Moment hierarchy for a Kitaev–Heisenberg-type model on a three-coordinated tetragonal net, K = (1, 1, 1), J = −0.1

Spins 1/2 with Pauli matrices σ = (X, Y, Z) sit on an infinite three-coordinated tetragonal net. Its 3D cell has eight sites (A1 to A8), and A8(1,0,0) is A8 shifted by (1,0,0) cells. Each cell's twelve bonds form three symmetry classes:
class 1, K₁ = 1: x-bonds A1–A2, A3–A4, A5–A8, A6–A7 (making dimers)
class 2, K₂ = 1: y-bonds A1–A8(1,0,0), A2–A5, A3–A6(0,0,−1), A4–A7(0,1,−1) (making dimers)
class 3, K₃ = 1: z-bonds A1–A3, A2–A4(−1,−1,0), A5–A6, A7–A8(1,−1,0) (making dimers)
H = Σ K σᵞᵢσᵞⱼ + J Σ σᵢ·σⱼ counts each bond once, with J = −0.1. Here γ is the bond's own axis. Bound the ground-state energy per site, e.

Bounds and proved ranges are rounded outwards (lower ends down, upper ends up). Gaps and percentages come from the printed numbers.

Let k₁, k₂, k₃ be the means of ⟨σᵞσᵞ⟩ over each class and c₁, c₂, c₃ those of ⟨σ·σ⟩ over each class. Then e = 0.5 k₁ + 0.5 k₂ + 0.5 k₃ − 0.05 c₁ − 0.05 c₂ − 0.05 c₃. One bond is diagonal in Bell states, with levels −0.7, −1.1, 0.9, 0.9. Term by term, e ≥ −(3/2) × 1.1 = −1.6500.

Any state bounds e from above. These repeat a unit along the given cell vectors, perhaps with commuting or disjoint gates on top, so that interval arithmetic can evaluate them on the infinite lattice.
optimized unit | repeated by | e ≤
eight unentangled spins | (1,0,0) (0,1,0) (0,0,1) | −0.55 + 10⁻⁶
eight spins with 12 commuting gates exp(−iθSᶻSᶻ), one a bond, in local axes | (1,0,0) (0,1,0) (0,0,1) | −0.7749
one 16-site cluster | (1,1,2) (1,0,0) (0,1,0) | −0.7402
one 16-site cluster joined by four 4-site gates | (1,0,0) (0,1,1) (0,1,−1) | −0.8002

The matrix ⟨P†Q⟩ over any list of operators is positive semidefinite in every state. A ground state averaged over symmetries keeps its energy, so entries can be equated under translations and 8 point operations, and many vanish or coincide by spin symmetries and time reversal. Optimizing over the remaining entries, or moments, is a semidefinite program, whose dual certificate is verified in interval arithmetic. The list is centred on A1, with 1 included, and reach is the sum of an operator's sites' distances from the centre, in bonds. For example, with A1, A2, A8(1,0,0), A3 as sites 0 to 3, the matrix's real part includes
P \ Q | X₀ | X₁ | X₂ | iZ₀Y₂ | iZ₀Y₃
X₀ | 1 | k₁ | ⟨X₀X₂⟩ | k₂ | ⟨Y₀Y₃⟩
X₁ | k₁ | 1 | ⟨X₁X₂⟩ | 0 | 0
X₂ | ⟨X₀X₂⟩ | ⟨X₁X₂⟩ | 1 | −⟨Z₀Z₂⟩ | 0
iZ₀Y₂ | k₂ | 0 | −⟨Z₀Z₂⟩ | 1 | ⟨Y₂Y₃⟩
iZ₀Y₃ | ⟨Y₀Y₃⟩ | 0 | 0 | ⟨Y₂Y₃⟩ | 1

rung | operators added (how many) | moments | e ≥ | relative gap to −0.8002 | seconds
1 | X, Y, Z to reach 1 (12); H's own bond strings to reach 1 (9) | 18 | −0.9527 | 19% | <0.1
2 | X, Y, Z to reach 2 (30); H's own bond strings to reach 3 (27) | 252 | −0.9527 | 19% | <0.1
3 | other Pauli strings on bonds to reach 3 (54) | 486 | −0.9032 | 13% | 0.1
4 | products of spins two steps apart to reach 2 (81) | 1263 | −0.8892 | 11% | 0.8
5 | three-spin products to reach 3 (243) | 1263 | −0.8673 | 8.4% | 1
6 | X, Y, Z to reach 3 (66); other Pauli strings on bonds to reach 5 (126) | 4185 | −0.8628 | 7.8% | 15
Three-spin products live on connected triples.

Starting from rung 5's −0.8673, each group of operators is either dropped or extended by one shell, and the extensions' gains were used to choose rung 6:
operators | e ≥ if dropped | next reach (how many) | moments | e ≥ if extended
X, Y, Z | −0.8673 | 3 (66) | 2652 | −0.8661
H's own bond strings | −0.8673 | 5 (63) | 2406 | −0.8668
other Pauli strings on bonds | −0.8673 | 5 (126) | 2796 | −0.8644
products of spins two steps apart | −0.8681 | not run | – | –
three-spin products | −0.8892 | not run | – | –
Dropping three-spin products costs most, 0.0219 or 33% of that rung's gap. Of the extensions that were run, that of other Pauli strings on bonds gains most, 0.0029 or 4.3% of that rung's gap. Adding other Pauli strings on bonds gained 0.0495 at first, but none of that is lost by dropping them now.

Rung 6 raises the −1.6500 found by hand to −0.8628, with a separate certificate that isn't printed. So −0.8628 ≤ e ≤ −0.8002, which is 0.2502 to 0.3128 below the unentangled state's −0.55. Diagonalizing 16 sites with periods (1,1,0) (1,0,1) (0,1,1) gives an uncertified −0.8528. Minimizing and maximizing a mean under rung 5 and e ≤ −0.8002 bounds it too.
symmetry-averaged mean | rung 6, uncertified | best trial state | proved range
k₁ | −0.534 | −0.440 | −0.851 to −0.157
k₂ | −0.534 | −0.614 | −0.851 to −0.157
k₃ | −0.534 | −0.424 | not run
c₁ | 0.416 | 0.714 | not run
c₂ | 0.415 | −0.183 | not run
c₃ | 0.416 | 0.693 | ≥ −1.195

At other values of J, rung 5 and a state with commuting gates, its repeating unit and angles chosen afresh for each row, give these bounds, beside some of the rung's uncertified means:
J | e ≥ | e ≤ | relative gap | c₁ | c₂ | c₃
−0.7 | −1.3130 | −1.1781 | 11% | 0.54 | 0.54 | 0.54
−0.5 | −1.1546 | −1.0382 | 11% | 0.51 | 0.51 | 0.51
−0.3 | −1.0053 | −0.9021 | 11% | 0.48 | 0.48 | 0.48
0.1 | −1.0282 | −0.9182 | 12% | −1.48 | −1.48 | −1.48
0.3 | −1.4809 | −1.3261 | 12% | −1.52 | −1.52 | −1.52
0.7 | −2.3981 | −2.1518 | 11% | −1.53 | −1.53 | −1.53